Testing eight moments of four fermion modes

The c are fermion operators, and n = c†c. Does any state have these means?
  (a) ⟨n₁⟩ = 0.2, ⟨n₂⟩ = 1, ⟨n₄⟩ = 0.9, ⟨n₁n₂⟩ = 0.2, ⟨n₃n₄⟩ = 0.2, ⟨c†₁c₂⟩ = −0.26, ⟨n₁c†₃c₄⟩ = 0.32, ⟨c†₁c†₄c₃c₂⟩ = 0.16
  (b) ⟨n₁⟩ = 0.4, ⟨n₂⟩ = 0.6, ⟨n₄⟩ = 0.1, ⟨n₁n₂⟩ = 0.2, ⟨n₃n₄⟩ = 0, ⟨c†₁c₂⟩ = 0, ⟨n₁c†₃c₄⟩ = −0.1, ⟨c†₁c†₄c₃c₂⟩ = 0.2
  (c) ⟨n₁⟩ = 0.86, ⟨n₂⟩ = 0.2, ⟨n₄⟩ = 0.68, ⟨n₁n₂⟩ = 0.06, ⟨n₃n₄⟩ = 0.3, ⟨c†₁c₂⟩ = 0.16, ⟨n₁c†₃c₄⟩ = −0.32, ⟨c†₁c†₄c₃c₂⟩ = 0.2
  (d) ⟨n₁⟩ = 0.16, ⟨n₂⟩ = 0.68, ⟨n₄⟩ = 0.36, ⟨n₁n₂⟩ = 0.04, ⟨n₃n₄⟩ = 0, ⟨c†₁c₂⟩ = −0.32, ⟨n₁c†₃c₄⟩ = 0.06, ⟨c†₁c†₄c₃c₂⟩ = −0.32

(a) For A = x₁·n₁ + x₂·c†₁c₂ + x₃·c†₃c₄ with real x, every state has ⟨A†A⟩ = xᵀMx ≥ 0 (the G condition). Here Mᵢⱼ is the real part of ⟨Oᵢ†Oⱼ⟩, for the operators O in A. The given means are real, so the adjoint of each operator has the same mean:
  M₁₁ = ⟨n₁⟩; M₁₂ = ⟨c†₁c₂⟩; M₁₃ = ⟨n₁c†₃c₄⟩
  M₂₂ = ⟨n₂⟩ − ⟨n₁n₂⟩; M₂₃ = ⟨c†₁c†₄c₃c₂⟩
  M₃₃ = ⟨n₄⟩ − ⟨n₃n₄⟩
With the given numbers, M = [[0.2, −0.26, 0.32], [−0.26, 0.8, 0.16], [0.32, 0.16, 0.7]]. No principal 2 × 2 minor is negative. Completing squares,
  50xᵀMx = (1/10)(10x₁ − 13x₂ + 16x₃)² + (1/235)(144x₂ + 47x₃)² − (6123/94)x₂².

The squared forms are independent, so a negative coefficient makes xᵀMx negative for some x, and no state has these means. For example, A = 2n₁ + c†₁c₂ − c†₃c₄ demands 4⟨n₁⟩ + ⟨n₂⟩ + ⟨n₄⟩ + 4⟨c†₁c₂⟩ − ⟨n₁n₂⟩ − ⟨n₃n₄⟩ − 4⟨n₁c†₃c₄⟩ − 2⟨c†₁c†₄c₃c₂⟩ ≥ 0, but 4·0.2 + 1 + 0.9 + 4·(−0.26) − 0.2 − 0.2 − 4·0.32 − 2·0.16 = −0.34.

(b) With the given numbers, M = [[0.4, 0, −0.1], [0, 0.4, 0.2], [−0.1, 0.2, 0.1]]. Completing squares,
  10xᵀMx = (2x₂ + x₃)² + (1/4)(4x₁ − x₃)² − (1/4)x₃².

No state has these means: A = n₁ − c†₁c₂ + 3c†₃c₄ demands ⟨n₁⟩ + ⟨n₂⟩ + 9⟨n₄⟩ − 2⟨c†₁c₂⟩ − ⟨n₁n₂⟩ − 9⟨n₃n₄⟩ + 6⟨n₁c†₃c₄⟩ − 6⟨c†₁c†₄c₃c₂⟩ ≥ 0, but 0.4 + 0.6 + 9·0.1 − 0.2 + 6·(−0.1) − 6·0.2 = −0.1.

(c) With the given numbers, M = [[0.86, 0.16, −0.32], [0.16, 0.14, 0.2], [−0.32, 0.2, 0.38]]. Completing squares,
  50xᵀMx = (1/7)(8x₁ + 7x₂ + 10x₃)² + (3/77)(−64x₁ + 11x₃)² − (1383/11)x₁².

No state has these means: A = n₁ − 2c†₁c₂ + c†₃c₄ demands ⟨n₁⟩ + 4⟨n₂⟩ + ⟨n₄⟩ − 4⟨c†₁c₂⟩ − 4⟨n₁n₂⟩ − ⟨n₃n₄⟩ + 2⟨n₁c†₃c₄⟩ − 4⟨c†₁c†₄c₃c₂⟩ ≥ 0, but 0.86 + 4·0.2 + 0.68 − 4·0.16 − 4·0.06 − 0.3 + 2·(−0.32) − 4·0.2 = −0.28.

(d) With the given numbers, M = [[0.16, −0.32, 0.06], [−0.32, 0.64, −0.32], [0.06, −0.32, 0.36]]. Completing squares,
  50xᵀMx = 8(−x₁ + 2x₂ − x₃)² + (5/2)(−x₁ + 2x₃)² − (5/2)x₁².

No state has these means: A = 2n₁ + c†₁c₂ + c†₃c₄ demands 4⟨n₁⟩ + ⟨n₂⟩ + ⟨n₄⟩ + 4⟨c†₁c₂⟩ − ⟨n₁n₂⟩ − ⟨n₃n₄⟩ + 4⟨n₁c†₃c₄⟩ + 2⟨c†₁c†₄c₃c₂⟩ ≥ 0, but 4·0.16 + 0.68 + 0.36 + 4·(−0.32) − 0.04 + 4·0.06 + 2·(−0.32) = −0.04.